Local energies of the spin-½ XXZ chain

Each site n ∈ ℤ has a spin Sₙ of length ½ (ħ = 1), and

H = Σₙ [SˣₙSˣₙ₊₁ + SʸₙSʸₙ₊₁ + 1.5 SᶻₙSᶻₙ₊₁].

Bound the ground-state energy per site, e, by Barta's inequality with Jastrow functions.

Bounds are rounded outwards (lower ones down, upper ones and ⟨H⟩ up), but a fraction's decimal after ≈ is rounded to the nearest. Gaps come from the printed bounds.

Turning S₁, S₃, … by π about z leaves no positive off-diagonal element. The ground state is then nonnegative, so for any ψ > 0, e is an average of the local energy Hψ/ψ per site over configurations, and at least its minimum.

For ψ = 1 the local energy is 0.375 on the repeated pattern ↑, −0.875 on ↑↓, −11/24 on ↑↑↓ and −0.25 on ↑↑↑↓, and a search of all patterns finds nothing lower than −0.875.

For ψ = Πₙ u^(2 SᶻₙSᶻₙ₊₁), lowering Sᶻₙ and raising Sᶻₙ₊₁ multiplies ψ by u^(−2Sᶻₙ₋₁ + 2Sᶻₙ₊₂) (with the values before the move).

pattern | local energy | at u = 2/3
↑ | 0.375 | 0.3750
↑↓ | −0.375 − 0.5u² | −0.5972
↑↑↓ | −11/24 | −0.4583
↑↑↑↓ | −0.25 | −0.2500
↑↑↓↓ | −0.25u⁻² | −0.5625

Each piece of the local energy depends on at most four consecutive spins, so a configuration is a path through overlapping words, and the lowest is a cycle. The table shows a few, including the lowest from a search of them all, the pattern ↑↓, so e ≥ −43/72 ≈ −0.5972. In units of 1/72, the pieces that depend on a word's last spin and on none later add up to 27 on ↑↑↑↑, −27 on ↑↑↑↓, −63 on ↑↑↓↑, −54 on ↑↑↓↓, −9 on ↑↓↑↑, −43 on ↑↓↑↓, −27 on ↑↓↓↑, 27 on ↑↓↓↓, 27 on ↓↑↑↑, −27 on ↓↑↑↓, −43 on ↓↑↓↑, −9 on ↓↑↓↓, −54 on ↓↓↑↑, −63 on ↓↓↑↓, −27 on ↓↓↓↑, 27 on ↓↓↓↓. With V equal to −4 on ↑↑↑, −20 on ↑↑↓, 0 on ↑↓↑, −4 on ↑↓↓, −4 on ↓↑↑, 0 on ↓↑↓, −20 on ↓↓↑, −4 on ↓↓↓, adding V(word without its first spin) − V(word without its last) brings each to −43 or more.

For ψ = Πₙ u^(2 SᶻₙSᶻₙ₊₁) v^(2 SᶻₙSᶻₙ₊₂) w^(2 SᶻₙSᶻₙ₊₃), lowering Sᶻₙ and raising Sᶻₙ₊₁ multiplies ψ by u^(−2Sᶻₙ₋₁ + 2Sᶻₙ₊₂) v^(−2Sᶻₙ₋₂ + 2Sᶻₙ₋₁ − 2Sᶻₙ₊₂ + 2Sᶻₙ₊₃) w^(−2Sᶻₙ₋₃ + 2Sᶻₙ₋₂ − 2Sᶻₙ₊₃ + 2Sᶻₙ₊₄).

pattern | local energy | at u = 4/9, v = 7/9, w = 9/10
↑ | 0.375 | 0.3750
↑↓ | −0.375 − 0.5u²v⁻⁴w⁴ | −0.5521
↑↑↓ | −0.125 − (1/3)v²w⁻⁴ | −0.4323
↑↑↑↓ | −0.25w² | −0.2025
↑↑↓↓ | −0.25u⁻²v⁴ | −0.4632
↑↑↑↓↓↓ | 0.125 − (1/6)u⁻²w⁴ | −0.4286
↑↑↓↓↑↓ | −7/24 − (1/12)(u⁻²v⁴w⁻⁴ + u²w⁻⁴) | −0.5521

With words of eight spins, the search finds no cycle below the pattern ↑↓, so e ≥ −0.5521.

A matrix-product state of bond dimension 32 gives e ≤ −0.523. Each row below optimizes one factor for every product of z components of its type and of even degree. The factors printed above were simplified, so a row of the same type can do better. A gap is the distance to −0.523 as a fraction of |e| ≈ 0.523.

products | factors | e ≥ | gap | some lowest patterns | ⟨H⟩ in ψ | time
pairs, distance ≤ 1 | 1 | −0.588 | 12% | ↑↓, ↑↑↓↓ | −0.444 | 0.01 s
pairs, distance ≤ 2 | 2 | −0.588 | 12% | ↑↓, ↑↑↓, ↑↑↓↓ | −0.307 | 0.01 s
pairs, distance ≤ 3 | 3 | −0.551 | 5.4% | ↑↓, ↑↑↓↓, ↑↑↑↓↓↓ | −0.494 | 0.01 s
pairs, distance ≤ 4 | 4 | −0.551 | 5.4% | ↑↓, ↑↑↑↓↓, ↑↑↑↓↓↓ | −0.487 | 0.01 s
pairs, distance ≤ 5 | 5 | −0.544 | 4.0% | ↑↓, ↑↑↓↑↓↓, ↑↑↓↓↑↓ | −0.499 | 0.03 s
pairs, distance ≤ 6 | 6 | −0.544 | 4.0% | ↑↓, ↑↑↑↑↓↓↓↓, ↑↑↓↑↓↑↓↓ | not computed | 0.1 s
degree ≤ 4, distance ≤ 5 | 15 | −0.538 | 2.9% | ↑↓, ↑↑↓↓, ↑↑↓↓↑↓ | 0.347 | 0.1 s
degree ≤ 4, distance ≤ 6 | 26 | −0.538 | 2.9% | ↑↓, ↑↓↓, ↑↑↓↓ | not computed | 0.6 s

So local energies and that state give −0.538 ≤ e ≤ −0.523. The lower bound comes from the optimized factors of the row “degree ≤ 4, distance ≤ 5”, by a separate certificate that is not printed. For comparison, locally translation-invariant density matrices on seven spins give e ≥ −0.538 (0.1 s).